Inner projections for two charged anyons with statistics parameter 1/3 in a trap

Two anyons in a plane gain the phase exp(iπα), α = 1/3, on exchange, and their wavefunction vanishes at contact. They have H = ½(p₁² + p₂² + r₁² + r₂²) + V in oscillator units, with V = 0.8/r at distance r. E is the lowest level with relative angular momentum 2 + α and an unexcited centre of mass.

Bounds are rounded outwards (lower ones down, upper ones up). Gaps come from the printed numbers.

Write the state as f(r) times the free r^(7/3) exp(−r²/4). On f, H = 13/3 + K + V, and means ⟨…⟩ have the weight r^(17/3) exp(−r²/2). Here Krᵏ = k rᵏ − k(k + 14/3) rᵏ⁻², so Kr = −(17/3)/r + r and Kr² = −40/3 + 2r². Its levels are 0, 2, 4, … ⟨Krᵏ⟩ = 0 and ⟨r⟩ = μ = √2 Γ(23/6)/Γ(10/3) ≈ 2.487298 give ⟨r⁻¹⟩ = (3/17)μ, ⟨r²⟩ = 20/3, ⟨r³⟩ = (23/3)μ, ⟨r⁴⟩ = 520/9 and ⟨r⁵⟩ = (667/9)μ.

Schwarz's inequality gives V ≥ |g⟩⟨g|/⟨g²/V⟩ for any g. Choosing g = (K − ε)f makes this weaker repulsion solvable: it lifts as many of K's levels above ε as the quadratic form G = ⟨fg⟩ + ⟨g²/V⟩ has negative directions. Try f = 1 + (12/85)r, with Kf = −(4/5)/r + (12/85)r and 1/V = r/0.8:
⟨f²⟩ = ⟨1 + (24/85)r + (144/7225)r²⟩ = 1 + (24/85)μ + 192/1445 = 1637/1445 + (24/85)μ
⟨f Kf⟩ = ⟨−(4/5)/r − 48/425 + (12/85)r + (144/7225)r²⟩ = −(12/85)μ − 48/425 + (12/85)μ + 192/1445 = 144/7225
⟨rf²⟩ = ⟨r + (24/85)r² + (144/7225)r³⟩ = μ + 32/17 + (1104/7225)μ = 32/17 + (8329/7225)μ
⟨rf Kf⟩ = ⟨−4/5 − (48/425)r + (12/85)r² + (144/7225)r³⟩ = −4/5 − (48/425)μ + 16/17 + (1104/7225)μ = 12/85 + (288/7225)μ
⟨r(Kf)²⟩ = ⟨(16/25)/r − (96/425)r + (144/7225)r³⟩ = (48/425)μ − (96/425)μ + (1104/7225)μ = (288/7225)μ.
So G ≈ 0.14387 − 2.4360ε + 5.9371ε², negative from 0.072 to 0.339. Hence E − 13/3 ≥ 0.338. This f has the exact cusp, so (K + V)f = 48/425 + (12/85)r, with mean 0.34690 and variance 0.00224. Temple's bound with the free level 2 is 0.345.

At ε = 0.345, one level must be lifted:
f = 1 + 0.12r − 0.0057r²
g = −0.68/r − 0.269 + 0.0786r − 0.0094335r²
⟨fg⟩ ≈ ⟨−0.68/r − 0.3506 + 0.050196r + 0.0015318r² − 0.00158004r³ + 0.000053771r⁴⟩ ≈ −0.54103
⟨g²/V⟩ ≈ ⟨0.578/r + 0.4573 − 0.0431688r − 0.0368216r² + 0.0140665r³ − 0.00185368r⁴ + 0.000111239r⁵⟩ ≈ 0.53980.
G ≈ −0.00123 < 0, so E − 13/3 ≥ 0.345. Bazley's projection on 1, 2, 4, 8 and 16 of K's eigenfunctions gives 0.321, 0.3395, 0.3445, 0.34557 and 0.345766.

Building f from the first n of 1, r, r², …, with Rayleigh–Ritz in the same, encloses E − 13/3. Gaps are relative to V's shift of this level, about 0.346.
n | lower | upper | gap | time
2 | 0.34532 | 0.34585 | 0.15% | 7 ms
3 | 0.345785 | 0.345805 | 0.0058% | 10 ms
4 | 0.34580249 | 0.34580339 | 0.00026% | 10 ms
6 | 0.3458033492 | 0.3458033526 | 9.8×10⁻⁷% | 20 ms
So 4.6791366825 ≤ E ≤ 4.6791366860.